Tangent bounds for a 3D quantum dot with 7 electrons (4 up, 3 down) at coupling 1/2

In the 3D continuum and in oscillator units, 7 electrons (4 up, 3 down) have H = Σ (pᵢ² + rᵢ²)/2 + Σ 1/(2rᵢⱼ), with 21 pairs. Bound the lowest energy E.

Final and intermediate bounds are rounded outwards (lower ones down, upper ones up), with their coefficients rounded in the safe direction. Gaps come from the printed bounds.

1. No repulsion. The shells hold 1, 3 up and 1, 2 down, with five quanta in all, so E ≥ 5 + 21/2 = 15.5.

2. One tangent. 1/r is convex in r², so 1/r ≥ 3/(2d) − r²/(2d³) for any d > 0, which leaves a solvable oscillator. The sum of rᵢⱼ² is the particle number times the sum of squared distances from the centre of mass, so only the relative modes soften, to a frequency Ω. Here Ω² = 1 − 3.5/d³ and the constant is 15.75/d. Filling shells, the relative modes give at least 14Ω. At and near the optimized d:
d = 2.1: Ω = √(1 − 3.5/2.1³) ≥ 0.7887 and E ≥ 3/2 + 14·0.7887 + 15.75/2.1 ≥ 20.041
d = 2.34: Ω = √(1 − 3.5/2.34³) ≥ 0.8525 and E ≥ 3/2 + 14·0.8525 + 15.75/2.34 ≥ 20.165
d = 2.9: Ω = √(1 − 3.5/2.9³) ≥ 0.9254 and E ≥ 3/2 + 14·0.9254 + 15.75/2.9 ≥ 19.886

3. Onsager's smearing. Smear each electron over a ball of radius 0.52R, which can only lower the repulsion, and add an opposite ball of charge 7 and radius R at their centre of mass. The field's energy is positive, a ball's own is 0.6Q²/radius, and the big one's potential at a distance s is at least 7(3R² − s²)/(2R³). So Σ 1/rᵢⱼ ≥ C/R − Σ rᵢⱼ²/(2R³), with C = 1.5·7² − 0.3·7²·0.52² − 0.6·7² − 0.6·7/0.52 ≥ 32.04, where step 2 had 31.5.
R = 2.3: Ω = √(1 − 3.5/2.3³) ≥ 0.8440 and E ≥ 3/2 + 14·0.8440 + 16.02/2.3 ≥ 20.281

4. A determinant. Fill the unit oscillator's orbitals, labelled by Cartesian quanta: (0,0,0) (1,0,0) (0,1,0) (0,0,1) for spin up; (0,0,0) (1,0,0) (0,1,0) for spin down. The pair distribution follows from the form factors ⟨a|e^(ik·r)|b⟩, quoted without e^(−x/2), where x = k²/2. Each mode contributes the Laguerre polynomial Lₙ(y) on the diagonal, and the squared modulus (m!/n!)y^(n−m)[Lₘ^(n−m)(y)]² between m < n quanta, with y half the square of that component of k. The squared form factors between different orbitals average to x/3 for (0,0,0)(1,0,0), (0,0,0)(0,1,0), (0,0,0)(0,0,1); x²/15 for (1,0,0)(0,1,0), (1,0,0)(0,0,1), (0,1,0)(0,0,1).
Averaged over directions, the square of the diagonal form factors' sum is 49 − 70x/3 + 43x²/15.
Exchange removes the sum of all squared moduli, 4 + x² (spin up) and 3 + 8x²/15 (spin down).
Halving the rest, Σ⟨e^(ik·rᵢⱼ)⟩ = (21 − 35x/3 + 2x²/3)e^(−x). By Fourier transformation, xʲe^(−x) adds to ⟨rˢ⟩ the Gaussian's value times (−s/2)(1 − s/2)…(j − 1 − s/2).
In Σ⟨1/rᵢⱼ⟩ the powers of x count as 1, 1/2, 3/4 times √(2/π), which gives (21 − 35/6 + 1/2)·√(2/π) ≤ 12.501.
No particle can lose a quantum, so the centre of mass is in its ground state, and the relative motion has the oscillator energy 5 + 9 = 14, half of it kinetic.

5. The upper bound. Stretching only the relative coordinates by t gives ⟨H⟩ ≤ 3/2 + 7/t² + 7t² + 6.2505/t. At t = 1.1, E ≤ 21.438.

Result: 20.281 ≤ E ≤ 21.438. Relative to the trial energy's rise above step 1, 5.938, the gaps are 21.4% (one tangent) and 19.5% (Onsager). The trial state's pairs have an rms distance of 1.1·√(7·14/21) ≈ 2.38 and a mean 1/r of 0.541, where step 2's tangent at d = 2.34 credits them with 0.420.

The smearing and the same determinant at other couplings, with gaps relative to the upper bound's rise above 31/2:
Coupling 0.1: 16.4883 ≤ 3/2 + 14·√(1 − 0.7/2.2³) + 3.204/2.2 ≤ E ≤ 3/2 + 7(1.02² + 1/1.02²) + 1.2501/1.02 ≤ 16.7366, a gap of 20.1%
Coupling 0.3: 18.4157 ≤ 3/2 + 14·√(1 − 2.1/2.25³) + 9.612/2.25 ≤ E ≤ 3/2 + 7(1.06² + 1/1.06²) + 3.7503/1.06 ≤ 19.1332, a gap of 19.7%
Coupling 0.75: 22.538 ≤ 3/2 + 14·√(1 − 5.25/2.4³) + 24.03/2.4 ≤ E ≤ 3/2 + 7(1.15² + 1/1.15²) + 9.37575/1.15 ≤ 24.204, a gap of 19.1%
Coupling 1.25: 26.828 ≤ 3/2 + 14·√(1 − 8.75/2.57³) + 40.05/2.57 ≤ E ≤ 3/2 + 7(1.24² + 1/1.24²) + 15.62625/1.24 ≤ 29.418, a gap of 18.6%
Coupling 2.5: 36.561 ≤ 3/2 + 14·√(1 − 17.5/2.9³) + 80.1/2.9 ≤ E ≤ 3/2 + 7(1.43² + 1/1.43²) + 31.2525/1.43 ≤ 41.093, a gap of 17.7%

Second case. 7 electrons (4 up, 3 down) have H = Σ (pᵢ² + rᵢ²)/2 + Σ 4/rᵢⱼ, with 21 pairs.

1. No repulsion. As in the last case.

2. One tangent. Here Ω² = 1 − 28/d³ and the constant is 126/d. Filling shells, the relative modes give at least 14Ω. At and near the optimized d:
d = 3.26: Ω = √(1 − 28/3.26³) ≥ 0.4379 and E ≥ 3/2 + 14·0.4379 + 126/3.26 ≥ 46.28
d = 4.1: Ω = √(1 − 28/4.1³) ≥ 0.7705 and E ≥ 3/2 + 14·0.7705 + 126/4.1 ≥ 43.01

3. Onsager's smearing. Smear each electron over a ball of radius 0.52R, which can only lower the repulsion, and add an opposite ball of charge 7 and radius R at their centre of mass. The field's energy is positive, a ball's own is 0.6Q²/radius, and the big one's potential at a distance s is at least 7(3R² − s²)/(2R³). So Σ 1/rᵢⱼ ≥ C/R − Σ rᵢⱼ²/(2R³), with C = 1.5·7² − 0.3·7²·0.52² − 0.6·7² − 0.6·7/0.52 ≥ 32.04, where step 2 had 31.5.
R = 3.25: Ω = √(1 − 28/3.25³) ≥ 0.4293 and E ≥ 3/2 + 14·0.4293 + 128.16/3.25 ≥ 46.94

4. A determinant. As in the last case.

5. The upper bound. Stretching only the relative coordinates by t gives ⟨H⟩ ≤ 3/2 + 7/t² + 7t² + 50.004/t. At t = 1.6, E ≤ 53.41.

Result: 46.94 ≤ E ≤ 53.41. Relative to the trial energy's rise above step 1, 37.91, the gaps are 18.8% (one tangent) and 17.1% (Onsager). The trial state's pairs have an rms distance of 1.6·√(7·14/21) ≈ 3.46 and a mean 1/r of 0.372, where step 2's tangent at d = 3.26 credits them with 0.287.

The smearing and the same determinant at other couplings, with gaps relative to the upper bound's rise above 31/2:
Coupling 0.8: 22.978 ≤ 3/2 + 14·√(1 − 5.6/2.4³) + 25.632/2.4 ≤ E ≤ 3/2 + 7(1.16² + 1/1.16²) + 10.0008/1.16 ≤ 24.743, a gap of 19.1%
Coupling 2.4: 35.825 ≤ 3/2 + 14·√(1 − 16.8/2.9³) + 76.896/2.9 ≤ E ≤ 3/2 + 7(1.42² + 1/1.42²) + 30.0024/1.42 ≤ 40.215, a gap of 17.8%
Coupling 6: 59.34 ≤ 3/2 + 14·√(1 − 42/3.63³) + 192.24/3.63 ≤ E ≤ 3/2 + 7(1.8² + 1/1.8²) + 75.006/1.8 ≤ 68.02, a gap of 16.5%
Coupling 10: 81.07 ≤ 3/2 + 14·√(1 − 70/4.2³) + 320.4/4.2 ≤ E ≤ 3/2 + 7(2.1² + 1/2.1²) + 125.01/2.1 ≤ 93.49, a gap of 15.9%
Coupling 20: 126.08 ≤ 3/2 + 14·√(1 − 140/5.24³) + 640.8/5.24 ≤ E ≤ 3/2 + 7(2.6² + 1/2.6²) + 250.02/2.6 ≤ 146.02, a gap of 15.3%